Magnetization steps of spins 1/2 on a polyhedron of 10 triangles and 6 quadrilaterals

All 13 sites have spin s = 1/2. H = Σ J Sᵢ·Sⱼ over 27 bonds:
J = 1 on the path 1–2–…–13, 1–4, 1–11, 2–5, 2–9, 2–10, 3–5, 4–12, 4–13, 5–7, 6–8, 6–13, 7–9, 8–13, 9–11, 11–13
Bound the lowest energy E(S) of each total spin. With M the total Sᶻ, which M are provably the ground state's in H − hM?

Bounds on E(S) are rounded outwards (lower ones down, upper ones up), and the largest ε is rounded up. Gaps, steps and percentages come from the printed numbers.

The polarized state has E(13/2) = 27×0.25 = 6.75. A magnon Σ uᵢS⁻ᵢ lowers this by ε if εuᵢ = Σⱼ J sⱼ(uᵢ − uⱼ). Here Σⱼ J sⱼ is 1.5 on {1,3,10,12}, 2.5 on {2,4,5,9,11,13} and 2 on {6,7,8}, which leads to ε(ε⁴ − 9ε³ + (55/2)ε² − 33ε + 13)(ε⁴ − 9ε³ + 29ε² − 39ε + 143/8)² = 0. The largest ε is the top root of ε⁴ − 9ε³ + (55/2)ε² − 33ε + 13, just under 3.8941. Magnons are bosons whose hard cores and SᶻSᶻ repulsion (J > 0) only raise the energy, so E(13/2 − k) ≥ 6.75 − 3.8941k, and ε is the saturation field.

For S = 5/2, split H − (36/17)M into solvable pieces, whose minima add up to a lower bound. S(A) sums the spins on the sites A, and a ⊗ b → c gives the sizes of two spins and of their sum. M′ is a piece's own M:
  (4/17) S₂·S(3,10) − (6/17)M′ is least at 1/2 ⊗ 1 → 1/2: (4/17)×(−1) − (6/17)×(1/2) = −7/17; likewise S₄·S(3,12) and S₁₁·S(10,12)
  (5/34) S₂·S(1,3,10) − (5/17)M′ is least at 1/2 ⊗ 3/2 → 1: (5/34)×(−5/4) − (5/17)×1 = −65/136; likewise S₄·S(1,3,12) and S₁₁·S(1,10,12)
  (5/34) S₂·S(1,5,9) is least at 1/2 ⊗ 3/2 → 1: (5/34)×(−5/4) = −25/136; likewise S₄·S(1,5,13) and S₁₁·S(1,9,13)
  (1/4) S(2,3,5)² − (11/34)M′ is least at spin 1/2: (1/4)×(3/4) − (11/34)×(1/2) = 7/272; likewise S(2,9,10)², S(3,4,5)², S(4,12,13)², S(9,10,11)² and S(11,12,13)²
  (1/2) S(5,6,7)² − (18/17)M′ is least at spin 1/2: (1/2)×(3/4) − (18/17)×(1/2) = −21/136; likewise S(6,8,13)² and S(7,8,9)²
  (4/17) S(1,5)·S(2,4) − (4/17)M′ is least at 1 ⊗ 1 → 0: (4/17)×(−2) − (4/17)×0 = −8/17; likewise S(1,9)·S(2,11) and S(1,13)·S(4,11)
  (2/17) S(2,4)·S(1,3,5) − (3/17)M′ is least at 1 ⊗ 3/2 → 1/2: (2/17)×(−5/2) − (3/17)×(1/2) = −13/34; likewise S(2,11)·S(1,9,10) and S(4,11)·S(1,12,13)
Bonds in several pieces get their full J: 2×4/17 + 2×5/34 + 2×2/17 = 1 on 1–2; 1/2 + 4/17 + 5/34 + 2/17 = 1 on 2–3, 2–5; 2×1/2 = 1 on 3–5 (and bonds equivalent by symmetry). The pieces' fields total 3×5/17 + 3×4/17 + 3×3/17 = 36/17 on 1; 6/17 + 2×11/34 + 5/17 + 2×4/17 + 2×3/17 = 36/17 on 2, 4, 11; 2×6/17 + 2×11/34 + 2×5/17 + 3/17 = 36/17 on 3, 10, 12; 18/17 + 2×11/34 + 4/17 + 3/17 = 36/17 on 5, 9, 13; 2×18/17 = 36/17 on 6, 7, 8. Subtract the squares' s(s+1) terms, 27/4. The sum is −3×7/17 − 3×65/136 − 3×25/136 + 6×7/272 − 3×21/136 − 3×8/17 − 3×13/34 − 27/4 = −873/68, so at M = S, E(S) ≥ −873/68 + (36/17)S.

A moment bound minimizes ⟨H⟩ requiring only ⟨O†O⟩ ≥ 0 for spin polynomials O of a given degree, and that S² acts as S(S+1) in the moments used. From degree 2 it also uses two facts about a sector's lowest state: ⟨[H, Sᵢ·Sⱼ×Sₖ]⟩ = 0, and ⟨[O, [H, O]]⟩ ≥ 0 for O = Σ c Sᵢ·Sⱼ. At S = 5/2 the sizes are 20 (<0.1 s) and 414 (0.7 s) moments. Certified bounds on E(S), with the pieces retuned for each S:
S | multiplets | magnons ≥ | pieces ≥ | degree 1 ≥ | degree 2 ≥ | trial ≤
11/2 | 12 | 2.855 | 2.700 | −5.148 | 2.855 | 2.856
9/2 | 65 | −1.039 | −1.313 | −7.713 | −0.585 | −0.513
7/2 | 208 | −4.933 | −4.707 | −9.765 | −3.264 | −3.087
5/2 | 429 | −8.827 | −7.545 | −11.343 | −5.224 | −4.955
3/2 | 572 | −12.721 | −7.750 | −12.110 | −6.424 | −6.230
1/2 | 429 | −16.615 | −7.750 | −11.983 | −6.653 | −6.363

Relative to the spectrum's width, about 6.75 + 6.363 = 13.113, the worst gaps to the trial energies are 78% for magnons (at S = 1/2), 20% for pieces (at S = 5/2), 61% for degree 1 (at S = 11/2) and 2.2% for degree 2 (at S = 1/2).

M = S is lowest wherever its trial energy − hS is below the lower bound − hS′ of every other spin S′. That proves these steps below saturation:
  M = 3/2 between h = −6.23 + 6.653 = 0.423 and −5.224 + 6.23 = 1.006
  M = 5/2 between h = −4.955 + 6.424 = 1.469 and −3.264 + 4.955 = 1.691
  M = 7/2 between h = −3.087 + 5.224 = 2.137 and −0.585 + 3.087 = 2.502
  M = 9/2 between h = −0.513 + 3.264 = 2.751 and 2.855 + 0.513 = 3.368
  M = 11/2 between h = 2.856 + 0.585 = 3.441 and 6.75 − 2.856 = 3.894
The widest of these, at 9/13 of the full M, spans 16% of the saturation field. The table leaves M = 1/2 undecided.